A lower bound worked in full for CH₃NH with C–N at 2.9 Å, (5e, 4o)

The model geometry is Cs, with these bond lengths in Å: C–N 1.43; N–H1 1.03; C–H2, C–H4 1.11; C–H3 1.10. Angles: H3–C–N 111°, H2–C–N 112°, H1–N–C 107°. Dihedrals: H2–C–N–H1 59°, H3–C–N–H1 180°. From there C–N is set to 2.9 Å, the pieces moving rigidly. H is the Coulomb Hamiltonian of 5 electrons in the 4 natural orbitals of a ²A″ CASSCF/def2-SVP solution, with 6 inner orbitals (5 a′, 1 a″) kept full.

Orbitals (Cs labels; main atomic weights):
1 (a′): mixed; N 2s 65%, C 2s 13%
2 (a′): σ(C–N); N 2p 51%, C 2p 41%
3 (a″): N 2p
4 (a′): σ*(C–N); N 2p 48%, C 2p 44%

With E_pq = Σ_σ a†_pσ a_qσ, and leaving out the constant energy of the nuclei and inner orbitals, H = Σ h_pq E_pq + ½ Σ (pq|rs)(E_pq E_rs − δ_qr E_ps). The integrals below, rounded to whole millihartrees (mEh), define this finite model, whose lower bounds say nothing about the continuum. Those not related to them by permutation symmetry are zero.
h₁₁ = −2603, h₂₂ = −1867, h₃₃ = −2271, h₄₄ = −1813, h₁₂ = −32, h₁₄ = −89, h₂₄ = 448
(11|11) = 474, (22|22) = 421, (33|33) = 693, (44|44) = 445, (11|22) = 398, (11|33) = 523, (11|44) = 407, (22|33) = 411, (22|44) = 430, (33|44) = 418
(12|12) = 53, (13|13) = 95, (14|14) = 59, (23|23) = 17, (24|24) = 214, (34|34) = 18
(11|12) = 9, (11|14) = 13, (11|24) = −123, (12|14) = −39, (12|22) = 6, (12|24) = −9, (12|33) = 17, (12|44) = 4, (13|23) = 2, (13|34) = 5, (14|22) = 29, (14|24) = 7, (14|33) = 20, (14|44) = 32, (22|24) = −28, (23|34) = −17, (24|33) = −211, (24|44) = −23

Enclose its lowest doublet energy E by a trial state and a certificate short enough to check.

Energy bounds are rounded outwards (lower ones down, upper ones up), and floors on eigenvalues and the certificate's constant are rounded down. Gaps come from the printed energies.

The determinant Φ with occupations |2210⟩ has E₀ = 2h₁₁ + 2h₂₂ + h₃₃ + (11|11) + (22|22) + 4(11|22) + 2(11|33) + 2(22|33) − 2(12|12) − (13|13) − (23|23) = −7074. These orthogonal functions have its spin:
E₄₂²Φ/2, with coupling to Φ (24|24) = 214, lies −2h₂₂ + 2h₄₄ − (22|22) + (44|44) − 4(11|22) + 4(11|44) − 2(22|33) + 2(33|44) + 2(12|12) − 2(14|14) + (23|23) − (34|34) = 169 above it
E₃₂E₄₃Φ, with squared norm 2 and coupling to Φ −h₂₄ − 2(11|24) + (12|14) − (22|24) + 2(23|34) − (24|33) = −36
On Φ and these, H − E₀ has the lower triangle [0; 214, 169; −36, 10, 0]. The coefficients 1, −0.68, 0.14 give E ≤ −7074 − 224.8784/1.5016 ≤ −7223.75. Full CI, which is numerically exact, gives E ≤ −7233.399, so the correlation energy E₀ − E is 159.399 mEh.

On 5 electrons, H is a sum over pairs of K = (h + h′)/4 + v, where h and h′ act on the pair's two electrons and v is their repulsion. A doublet has on average 4 singlet and 6 triplet pairs. Each costs at least K's lowest eigenvalue for its spin (the D condition). The normalized pair 11 has 2×(−2603)/4 + 474 = −827.5, and 12 has (−2603 − 1867)/4 + 398 ± 53. Here are K's blocks, as rounded lower triangles, each with a floor on its eigenvalues that was proved by exact elimination.
Singlet 11, 12, 14, 22, 24, 33, 44: [−827.5; 1.4, −666.5; −13.1, −50.0, −638.0; 53.0, −2.8, −12.7, −512.5; −55.2, −2.3, 3.0, 118.8, −276.0; 95.0, 2.8, 7.1, 17.0, −24.0, −442.5; 59.0, 9.9, 13.8, 214.0, 125.9, 18.0, −461.5] ≥ −868.3
Singlet 13, 23, 34: [−600.5; 11.0, −606.5; 2.8, −116.0, −585.0] ≥ −713.2
Triplet 12, 14, 24: [−772.5; 28.0, −756.0; −15.8, −11.0, −704.0] ≥ −793.9
Triplet 13, 23, 34: [−790.5; 7.0, −640.5; 7.3, 82.0, −621.0] ≥ −791.0
So E ≥ −4×868.3 − 6×793.9 = −8236.6, a gap of 629% of the correlation energy.

Holes give the Q condition. The full shell has the Fock elements F₁₁ = −2603 + 474 + 2×398 − 53 + 2×523 − 95 + 2×407 − 59 = 320, F₂₂ = −1867 + 421 + 2×398 − 53 + 2×411 − 17 + 2×430 − 214 = 748, F₃₃ = −2271 + 693 + 2×523 − 95 + 2×411 − 17 + 2×418 − 18 = 996, F₄₄ = −1813 + 445 + 2×407 − 59 + 2×430 − 214 + 2×418 − 18 = 851, F₁₂ = 16, F₁₄ = 58 and F₂₄ = −215, and the energy tr(h + F) = −5639. Its 3 holes have −F for h and the same repulsion, and form 1.5 singlet and 1.5 triplet pairs.
Singlet 11, 12, 14, 22, 24, 33, 44: [154.0; 1.4, −83.0; −22.6, −54.5, −119.5; 53.0, −2.8, −12.7, −327.0; −55.2, −9.0, 3.0, 112.4, −155.5; 95.0, 2.8, 7.1, 17.0, −24.0, −303.0; 59.0, 9.9, 4.2, 214.0, 119.5, 18.0, −406.0] ≥ −586.2
Singlet 13, 23, 34: [−40.0; 11.0, −444.0; −4.0, −120.5, −487.5] ≥ −588.3
Triplet 12, 14, 24: [−189.0; 23.5, −237.5; −9.0, −11.0, −583.5] ≥ −584.1
Triplet 13, 23, 34: [−230.0; 7.0, −478.0; 14.0, 86.5, −523.5] ≥ −590.4
So E ≥ −5639 − 1.5×588.3 − 1.5×590.4 ≥ −7407.1, a gap of 109%.

Subtracting squares first does better. Let γ_pq = ⟨E_pq⟩ and Γ_pq,rs = Σ_στ ⟨a†_pσ a†_qτ a_sτ a_rσ⟩ = Γ_qp,sr = Γ_rs,pq in a real state, so that ⟨H⟩ = Σ h_pq γ_pq + ½ Σ (pr|qs) Γ_pq,rs. ‖B‖² is ⟨B†B⟩ summed over any spin components, P†_pq = a†_p↑a†_q↓ + a†_q↑a†_p↓ (one term if p = q), and σ_pq = a†_p σ a_q with Pauli's matrices.
s₁ = ‖σ₁₁ − 0.01σ₂₁‖² = 3.0003γ₁₁ − 3Γ₁₁,₁₁ − 0.0002Γ₁₂,₁₂ − 0.0001Γ₁₂,₂₁ + 0.06Γ₁₁,₁₂
s₂ = ‖P†₁₁ + 0.16P†₃₃‖² = 1.0256 − γ₁₁ − 0.0256γ₃₃ + 0.5Γ₁₁,₁₁ + 0.0128Γ₃₃,₃₃ + 0.16Γ₁₁,₃₃
s₃ = ‖E₃₃ − 0.9E₂₄ − 0.72E₄₂ − 0.45E₁₁‖² = 0.2025γ₁₁ + 0.5184γ₂₂ + γ₃₃ + 0.81γ₄₄ + 0.2025Γ₁₁,₁₁ − 0.9Γ₁₃,₁₃ + 1.3284Γ₂₄,₄₂ + Γ₃₃,₃₃ + 1.458Γ₁₂,₁₄ + 1.296Γ₂₂,₄₄ − 3.24Γ₂₃,₄₃
s₄ = ‖P†₁₂ − 0.93P†₁₄‖² = 3.7298 − 1.8649γ₁₁ − γ₂₂ − 0.8649γ₄₄ + 1.86γ₂₄ + Γ₁₂,₁₂ + Γ₁₂,₂₁ + 0.8649Γ₁₄,₁₄ + 0.8649Γ₁₄,₄₁ − 1.86Γ₁₂,₁₄ − 1.86Γ₁₂,₄₁
s₅ = ‖P†₁₃ + 0.15P†₂₃ − 0.08P†₃₄‖² = 2.0578 − γ₁₁ − 0.0225γ₂₂ − 1.0289γ₃₃ − 0.0064γ₄₄ − 0.3γ₁₂ + 0.16γ₁₄ + 0.024γ₂₄ + Γ₁₃,₁₃ + Γ₁₃,₃₁ + 0.0225Γ₂₃,₂₃ + 0.0225Γ₂₃,₃₂ + 0.0064Γ₃₄,₃₄ + 0.0064Γ₃₄,₄₃ + 0.3Γ₁₃,₂₃ + 0.3Γ₁₃,₃₂ − 0.16Γ₁₃,₃₄ − 0.16Γ₁₃,₄₃ − 0.024Γ₂₃,₃₄ − 0.024Γ₂₃,₄₃
s₆ = ‖P†₂₂ + 0.72P†₄₄ + 0.67P†₂₄‖² = 2.4162 − 1.4489γ₂₂ − 0.9673γ₄₄ − 2.3048γ₂₄ + 0.5Γ₂₂,₂₂ + 0.4489Γ₂₄,₂₄ + 0.4489Γ₂₄,₄₂ + 0.2592Γ₄₄,₄₄ + 1.34Γ₂₂,₂₄ + 0.72Γ₂₂,₄₄ + 0.9648Γ₂₄,₄₄
s₇ = ‖P†₁₁ + 0.4P†₄₄ + 0.34P†₂₂‖² = 1.2756 − γ₁₁ − 0.1156γ₂₂ − 0.16γ₄₄ + 0.5Γ₁₁,₁₁ + 0.0578Γ₂₂,₂₂ + 0.08Γ₄₄,₄₄ + 0.34Γ₁₁,₂₂ + 0.4Γ₁₁,₄₄ + 0.136Γ₂₂,₄₄
s₈ = ‖E₁₂ − 0.87E₂₄ − 0.48E₄₂‖² = 1.2304γ₂₂ + 0.7569γ₄₄ + Γ₁₂,₂₁ + 0.9873Γ₂₄,₄₂ − 0.96Γ₁₂,₂₄ − 1.74Γ₁₄,₂₂ + 0.8352Γ₂₂,₄₄
s₉ = ‖E₂₃ − 0.97E₁₃ − 0.83E₄₃‖² = 2.6298γ₃₃ + 0.9409Γ₁₃,₃₁ + Γ₂₃,₃₂ + 0.6889Γ₃₄,₄₃ − 1.94Γ₁₃,₃₂ + 1.6102Γ₁₃,₃₄ − 1.66Γ₂₃,₃₄
s₁₀ = ‖P†₁₄ − 0.68P†₁₁‖² = 2.4624 − 1.4624γ₁₁ − γ₄₄ + 1.36γ₁₄ + 0.2312Γ₁₁,₁₁ + Γ₁₄,₁₄ + Γ₁₄,₄₁ − 1.36Γ₁₁,₁₄

In ⟨H⟩ − 126.2s₁ − 554s₂ − 50s₃ − 41.7s₄ − 84s₅ − 71s₆ − 202s₇ − 10s₈ − 11s₉ − 20.2s₁₀, these coefficients change:
constant: −1.0256×554 − 3.7298×41.7 − 2.0578×84 − 2.4162×71 − 1.2756×202 − 2.4624×20.2 ≥ −1375.54
γ₁₁: −2603 − 3.0003×126.2 + 554 − 0.2025×50 + 1.8649×41.7 + 84 + 202 + 1.4624×20.2 ≈ −2044.46
γ₂₂: −1867 − 0.5184×50 + 41.7 + 0.0225×84 + 1.4489×71 + 0.1156×202 − 1.2304×10 ≈ −1735.41
γ₃₃: −2271 + 0.0256×554 − 50 + 1.0289×84 − 2.6298×11 ≈ −2249.32
γ₄₄: −1813 − 0.81×50 + 0.8649×41.7 + 0.0064×84 + 0.9673×71 + 0.16×202 − 0.7569×10 + 20.2 ≈ −1703.27
γ₁₂: −64 + 0.3×84 = −38.8
γ₁₄: −178 − 0.16×84 − 1.36×20.2 ≈ −218.91
γ₂₄: 896 − 1.86×41.7 − 0.024×84 + 2.3048×71 ≈ 980.06
Γ₁₁,₁₁: 237 + 3×126.2 − 0.5×554 − 0.2025×50 − 0.5×202 − 0.2312×20.2 ≈ 222.8
Γ₁₂,₁₂: 398 + 0.0002×126.2 − 41.7 ≈ 356.33
Γ₁₂,₂₁: 53 + 0.0001×126.2 − 41.7 − 10 ≈ 1.31
Γ₁₃,₁₃: 523 + 0.9×50 − 84 = 484
Γ₁₃,₃₁: 95 − 84 − 0.9409×11 ≈ 0.65
Γ₁₄,₁₄: 407 − 0.8649×41.7 − 20.2 ≈ 350.73
Γ₁₄,₄₁: 59 − 0.8649×41.7 − 20.2 ≈ 2.73
Γ₂₂,₂₂: 210.5 − 0.5×71 − 0.0578×202 ≈ 163.32
Γ₂₃,₂₃: 411 − 0.0225×84 = 409.11
Γ₂₃,₃₂: 17 − 0.0225×84 − 11 = 4.11
Γ₂₄,₂₄: 430 − 0.4489×71 ≈ 398.13
Γ₂₄,₄₂: 214 − 1.3284×50 − 0.4489×71 − 0.9873×10 ≈ 105.84
Γ₃₃,₃₃: 346.5 − 0.0128×554 − 50 ≈ 289.41
Γ₃₄,₃₄: 418 − 0.0064×84 ≈ 417.46
Γ₃₄,₄₃: 18 − 0.0064×84 − 0.6889×11 ≈ 9.88
Γ₄₄,₄₄: 222.5 − 0.2592×71 − 0.08×202 ≈ 187.94
Γ₁₁,₁₂: 18 − 0.06×126.2 ≈ 10.43
Γ₁₁,₁₄: 26 + 1.36×20.2 ≈ 53.47
Γ₁₁,₂₂: 53 − 0.34×202 = −15.68
Γ₁₁,₃₃: 95 − 0.16×554 = 6.36
Γ₁₁,₄₄: 59 − 0.4×202 = −21.8
Γ₁₂,₁₄: −246 − 1.458×50 + 1.86×41.7 ≈ −241.34
Γ₁₂,₂₄: −18 + 0.96×10 = −8.4
Γ₁₂,₄₁: −78 + 1.86×41.7 ≈ −0.44
Γ₁₃,₂₃: 34 − 0.3×84 = 8.8
Γ₁₃,₃₂: 4 − 0.3×84 + 1.94×11 = 0.14
Γ₁₃,₃₄: 10 + 0.16×84 − 1.6102×11 ≈ 5.73
Γ₁₃,₄₃: 40 + 0.16×84 = 53.44
Γ₁₄,₂₂: −18 + 1.74×10 = −0.6
Γ₂₂,₂₄: −56 − 1.34×71 = −151.14
Γ₂₂,₄₄: 214 − 1.296×50 − 0.72×71 − 0.136×202 − 0.8352×10 ≈ 62.26
Γ₂₃,₃₄: −34 + 0.024×84 + 1.66×11 ≈ −13.72
Γ₂₃,₄₃: −422 + 3.24×50 + 0.024×84 ≈ −257.98
Γ₂₄,₄₄: −46 − 0.9648×71 ≈ −114.5
Sharing each, unrounded, among its equal moments gives new integrals, and a new K.
Singlet 11, 12, 14, 22, 24, 33, 44: [−576.62; 0.51, −587.33; −0.89, 1.62, −583.46; −15.68, 1.63, −0.42, −541.06; −55.15, −2.56, 6.15, 66.38, −355.71; 6.36, 2.83, 7.07, 17.00, −24.04, −545.84; −21.80, 9.90, 6.56, 62.26, 92.29, 18.00, −475.76] ≥ −589.78
Singlet 13, 23, 34: [−588.79; −0.38, −582.96; 2.22, −13.35, −560.80] ≥ −589.70
Triplet 12, 14, 24: [−589.95; 2.06, −588.93; −5.84, −7.85, −567.38] ≥ −591.60
Triplet 13, 23, 34: [−590.09; −0.52, −591.18; 3.51, −0.38, −580.57] ≥ −591.61
So E ≥ −1375.54 − 4×589.78 − 6×591.61 = −7284.32, a gap of 32%, and with the short trial state −7284.32 ≤ E ≤ −7223.75.

What each square buys, with the weights optimized afresh each time:
square | E ≥ with those up to it | E ≥ with all but it
s₁ | −7897 | −7639
s₂ | −7779 | −7526
s₃ | −7698 | −7545
s₄ | −7582 | −7401.3
s₅ | −7548 | −7431.1
s₆ | −7468 | −7401.5
s₇ | −7379.1 | −7402.5
s₈ | −7348.8 | −7349.2
s₉ | −7312.2 | −7340.5
s₁₀ | −7282.1 | −7312.2

A semidefinite program over all squares of aa, a†a† and a†a (DQG) certifies −7235.68 (a gap of 1.4%, in 0.04 s). Adding T1 and T2′, the sums of two squares of cubic operators whose three-electron terms cancel, gives −7233.400 (exact but for rounding).